Is Seidl's plan optimal for three electrons with a softened Coulomb repulsion?

On a continuous line, the unit cells from x = 0 to 8 have constant densities ρ = A 0.2, B 0.2, C 0.5, D 0.6, E 0.4, F 0.5, G 0.5, H 0.1. Pairs at distance d repel with w = 1/√(d² + 25). V is the least mean repulsion of any plan, a joint distribution of the 3 positions with density ρ.

Bounds on V are rounded outwards (lower ones down, upper ones up), and percentages come from the printed numbers. Numbers after “at least” are rounded down, and those after “within” up, as is the constant κ.

With ∫xρ = 12.3 and ∫x²ρ = 61.20, the mean d² of a pair is at most (61.20 − 151.29/3) ≈ 10.8, which would need a fixed centre of mass. As w is falling and convex in d², V ≥ 0.501.

The running totals of ρ are 0.2, 0.4, 0.9, 1.5, 1.9, 2.4, 2.9, 3. Seidl's plan puts particles where they reach t, t + 1 and t + 2, for t uniform in (0, 1), moving linearly through
t | positions | repulsion, at the unrounded positions
0 | 0, 3.17, 5.2 | 0.493
0.2 | 1, 3.5, 5.6 | 0.510
0.4 | 2, 3.83, 6 | 0.527
0.5 | 2.2, 4, 6.2 | 0.527
0.9 | 3, 5, 7 | 0.528
1 | 3.17, 5.2, 8 | 0.504
Integrating over t gives V ≤ 0.5194600. The plan would be optimal if w were convex in d, but w is concave below d ≈ 3.54. The tangent at d = 6.37 stays under w down to 0, and using it on that stretch makes w convex and gives V ≥ 0.4969748. The two differ because neighbours come within 1.80.

A plan on cell centres becomes a continuous one, with the same distances, when all particles slide together across their cells. This one gives V ≤ 0.5159:
probability | cells | d | repulsion, rounded
0.2 | AEF | 4, 5, 1 | 0.1562 + 0.1414 + 0.1961 = 0.4937
0.1 | BEF | 3, 4, 1 | 0.1715 + 0.1562 + 0.1961 = 0.5238
0.1 | BFF | 4, 4, 0 | 0.1562 + 0.1562 + 0.2000 = 0.5124
0.4 | CDG | 1, 4, 3 | 0.1961 + 0.1562 + 0.1715 = 0.5238
0.1 | CEG | 2, 4, 2 | 0.1857 + 0.1562 + 0.1857 = 0.5276
0.1 | DDH | 0, 4, 4 | 0.2000 + 0.1562 + 0.1562 = 0.5124

For a lower bound, take any plan and round each coordinate up or down at random, independently and without bias, to a mesh of spacing h. That adds a variance of h²/6 on average, so if w″ ≤ κ the repulsion rises by at most κh²/6 for each pair, or κh²/2 in all. Here w″ peaks at d² = 37.5, and κ = 0.00162 suffices. Whatever the plan, each cell's weight goes equally to its ends, giving node occupations m. So for any potential u on the nodes, the rounded plan costs at least the mesh bound, Σmu + min(repulsion − Σu), minimized over all their configurations. For h = 1, with an optimal u rounded:
x = 0, 1, 2, 3, 4, 5, 6, 7, 8: m = 0.1, 0.2, 0.35, 0.55, 0.5, 0.45, 0.5, 0.3, 0.05; u = 0, 0.0295, 0.0585, 0.0836, 0.0951, 0.0902, 0.0715, 0.0426, 0.0125
Rounded down, Σmu is 0.20965 and the minimum is 0.30241, with particles at 2, 4 and 7.

Finer meshes, with upper bounds from sliding plans across cells of side h (the best of which stands for V in gap/V), give
h | nodes | mesh bound | κh²/2, rounded up | V ≥ | V ≤ | gap/V | time
1 | 9 | 0.5120 | 0.0009 | 0.5111 | 0.5159 | 0.93% | 0.01 s
1/2 | 17 | 0.51345 | 0.00021 | 0.51324 | 0.51438 | 0.22% | <0.01 s
1/4 | 33 | 0.513741 | 0.000051 | 0.513690 | 0.513972 | 0.055% | 0.01 s
1/8 | 65 | 0.513837 | 0.000013 | 0.513824 | 0.513895 | 0.014% | 0.04 s
1/16 | 129 | 0.5138592 | 0.0000032 | 0.5138560 | 0.5138738 | 0.0035% | 0.2 s
1/32 | 257 | 0.5138651 | 0.0000008 | 0.5138643 | 0.5138688 | 0.00088% | 1 s

In the finest mesh plan, particles can coincide, and the centre of mass has variance 0.099, against 0.50 in Seidl's. A particle's mean distance to its nearest neighbour, by its cell, is (uncertified)
cell | A | B | C | D | E | F | G | H
Seidl's plan | 2.83 | 2.17 | 1.88 | 2.01 | 1.90 | 2.08 | 2.12 | 2.40
mesh plan | 4.48 | 3.01 | 1.26 | 0.77 | 1.28 | 0.72 | 2.74 | 4.25

The best of these bounds are 0.5138643 ≤ V ≤ 0.5138688, so Seidl's plan is too high by at least 1.0%. Changing the range in w = 1/√(d² + s), and taking the better of the mesh h = 1/16 and the bounds from Seidl's plan:
s | V ≥ | V ≤ | Seidl's plan | which is
2.25 | 0.990931 | 0.990986 | 0.990986 | within 0.0056%, but not proved optimal
9 | 0.73011 | 0.73017 | 0.73455 | too high by at least 0.59%
64 | 0.34916 | 0.34918 | 0.35158 | too high by at least 0.68%
225 | 0.195532 | 0.195534 | 0.196067 | too high by at least 0.27%